Is there a complete gap above band 4 of a rectangular lattice with plane group p2gg?

An atom in the infinite continuum has H = −∇² + V with

V = −2 sin x sin 2y + 2 sin 2x sin y.

The coordinates are the phases bᵢ·r of the cell's reciprocal basis, so ∇² = ∂x² + 0.75∂y², with energies in units of ħ²b₁²/2m. Reciprocal vectors G = (h, j) have integer entries, and |G|² = h² + 0.75j². Bound Δ = min E₅(k) − max E₄(k), over the whole Brillouin zone of the primitive cell.

Bounds are rounded outwards (lower ones down, upper ones up), and squared distances are rounded up. Percentages and bounds on Δ come from the printed numbers, unless marked “before rounding” or “by slope”.

Term by term V ≥ −(2×1 + 2×1) = −4, and subdividing the cell proves V ≥ v = −3.08.

Symmetry and time reversal leave 1/4 of the zone, a quadrilateral with corners Γ = (0, 0), Y = (0, 1/2), X = (1/2, 0) and S = (1/2, 1/2), where |k|² ≤ 7/16. Plane waves up to a cutoff give upper bounds. On the rest H(k) ≥ d(G) = (|G| − |k|max)² − 3.08. If every d exceeds 1.4, subtracting Σ V|G⟩⟨G|V/(d − 1.4) over them (Schur) gives a lower matrix, whose levels below 1.4 are lower bounds at every k. Where a coarse search puts the edges, the two matrices give:

G² up to | waves | least d | E₄ at (0, 3/10) | E₅ at Γ
3 | 11 | (√4 − 0.661)² − 3.08 ≈ −1.3 | ≤ 0.404, no lower bound | ≤ 0.889, no lower bound
6.75 | 23 | (√7 − 0.661)² − 3.08 ≈ 0.9 | ≤ 0.239, no lower bound | ≤ 0.885, no lower bound
13 | 51 | (√15.75 − 0.661)² − 3.08 ≈ 7.9 | [0.0974, 0.1010] | [0.8157, 0.8170]
27 | 95 | (√27.75 − 0.661)² − 3.08 ≈ 18.1 | [0.09908, 0.09937] | [0.816315, 0.816380]
49 | 179 | (√49.75 − 0.661)² − 3.08 ≈ 37.8 | [0.099188, 0.099189] | [0.816339, 0.816340]

With 179 waves, the symmetry points and corners show that Δ ≤ 0.817 − 0.096 = 0.721:

k | levels for V = 0 | lower bands, roughly | E₄ | E₅
Γ | 0, 3/4 (×2), 1 (×2) | −0.47, −0.04, −0.02 | [0.096, 0.097] | [0.816, 0.817]
Y | 3/16 (×2), 19/16 (×4) | −0.33, −0.33, 0.10 | [0.095, 0.096] | [1.126, 1.127]
X | 1/4 (×2), 1 (×4) | −0.29, −0.29, 0.03 | [0.025, 0.026] | [1.061, 1.062]
S | 7/16 (×4), 31/16 (×4) | −0.22, −0.22, −0.09 | [−0.091, −0.090] | [1.287, 1.288]

In between, use that H(k) − |k|² is affine in k. Cut the domain into six cells and freeze the four lowest states of each centre. Their top Ritz value is at least E₄ and convex in k, so the corners prove E₄ ≤ 0.186:

corners | top Ritz value there
Γ, Y, (1/4, 1/4) | 0.163, 0.186, 0.119
Γ, (1/4, 0), (1/4, 1/4) | 0.170, 0.075, 0.126
(1/4, 0), X, (1/4, 1/4) | 0.077, 0.084, 0.096
(1/4, 1/4), Y, (1/4, 1/2) | 0.090, 0.178, 0.044
(1/4, 1/4), (1/4, 1/2), S | 0.115, 0.034, −0.055
(1/4, 1/4), X, S | 0.096, 0.140, −0.020

For E₅, cut the domain afresh, and in each cell add to the lower matrix a large multiple of the projector on the centre's four lowest states. That has rank four, so the least eigenvalue μ is still at most E₅. For any point c, μ − |k − c|² is concave in k, so its least value at the corners bounds the whole cell. With rounded entries this gives E₅ ≥ 0.770:

corners | μ there | c | squared distance to c | least difference
Γ, (0, 1/4), (1/4, 1/4) | 0.779, 0.897, 0.977 | Γ | 0, 0.047, 0.110 | 0.779
Γ, (1/4, 0), (1/4, 1/4) | 0.770, 0.897, 0.979 | Γ | 0, 0.063, 0.110 | 0.770
(0, 1/4), Y, (1/4, 1/4) | 0.902, 1.105, 0.975 | (0, 1/4) | 0, 0.047, 0.063 | 0.902
(1/4, 0), X, (1/4, 1/4) | 0.899, 1.024, 0.979 | (1/4, 0) | 0, 0.063, 0.047 | 0.899
(1/4, 1/4), Y, S | 0.998, 1.031, 1.239 | (0.16, 0.34) | 0.015, 0.045, 0.135 | 0.983
(1/4, 1/4), X, S | 1.000, 0.968, 1.243 | (0.41, 0.09) | 0.045, 0.015, 0.135 | 0.953

Conversely, E₄ ≥ 0.09933 at about (0, 0.342), found by the bisection below, and E₅ ≤ 0.81634 at Γ, so Δ ≤ 0.71701. The slack is the distance to that, as a share of its size. Now bisect the worst cell repeatedly, each half keeping its parent's bound if that is better. Here the corner values and distances aren't rounded. For comparison, the last column uses only that √(E + 3.08) has slope at most 1 in k, with at least as many cells.

cells | max E₄ ≤ | min E₅ ≥ | Δ ≥ | slack | time | Δ ≥, by slope
2 + 2 | 0.314 | 0.702 | 0.388 | 46% | 44 ms | −1.831
6 + 6 | 0.186 | 0.770 | 0.584 | 19% | 0.2 s | −0.834
24 + 24 | 0.111 | 0.816 | 0.705 | 1.7% | 0.7 s | 0.014
100 + 24 | 0.09978 | 0.81621 | 0.71643 | 0.081% | 1.4 s | 0.457
400 + 24 | 0.09934 | 0.81621 | 0.71687 | 0.020% | 3.8 s | 0.614

So 0.71687 ≤ Δ ≤ 0.71701, and the gap is complete. Before rounding, the cutoff's uncertainty in the two levels behind the upper bound makes up under 1% of this interval. Discarding the cells whose bounds rule them out puts the maximum within 0.020 of (0, 0.342) and the minimum within 0.016 of Γ, up to symmetry, so the gap is indirect.

The same proof at other depths gives:

V scaled by | max E₄ | min E₅ | Δ
0.25 | [1.022, 1.024] | [0.958, 0.959] | [−0.066, −0.063]
0.5 | [0.756, 0.758] | [0.897, 0.898] | [0.139, 0.142]
0.75 | [0.446, 0.448] | [0.855, 0.856] | [0.407, 0.410]
1 | [0.09933, 0.09934] | [0.81621, 0.81634] | [0.71687, 0.71701]

The gap opens between 0.25 and 0.5 times this depth.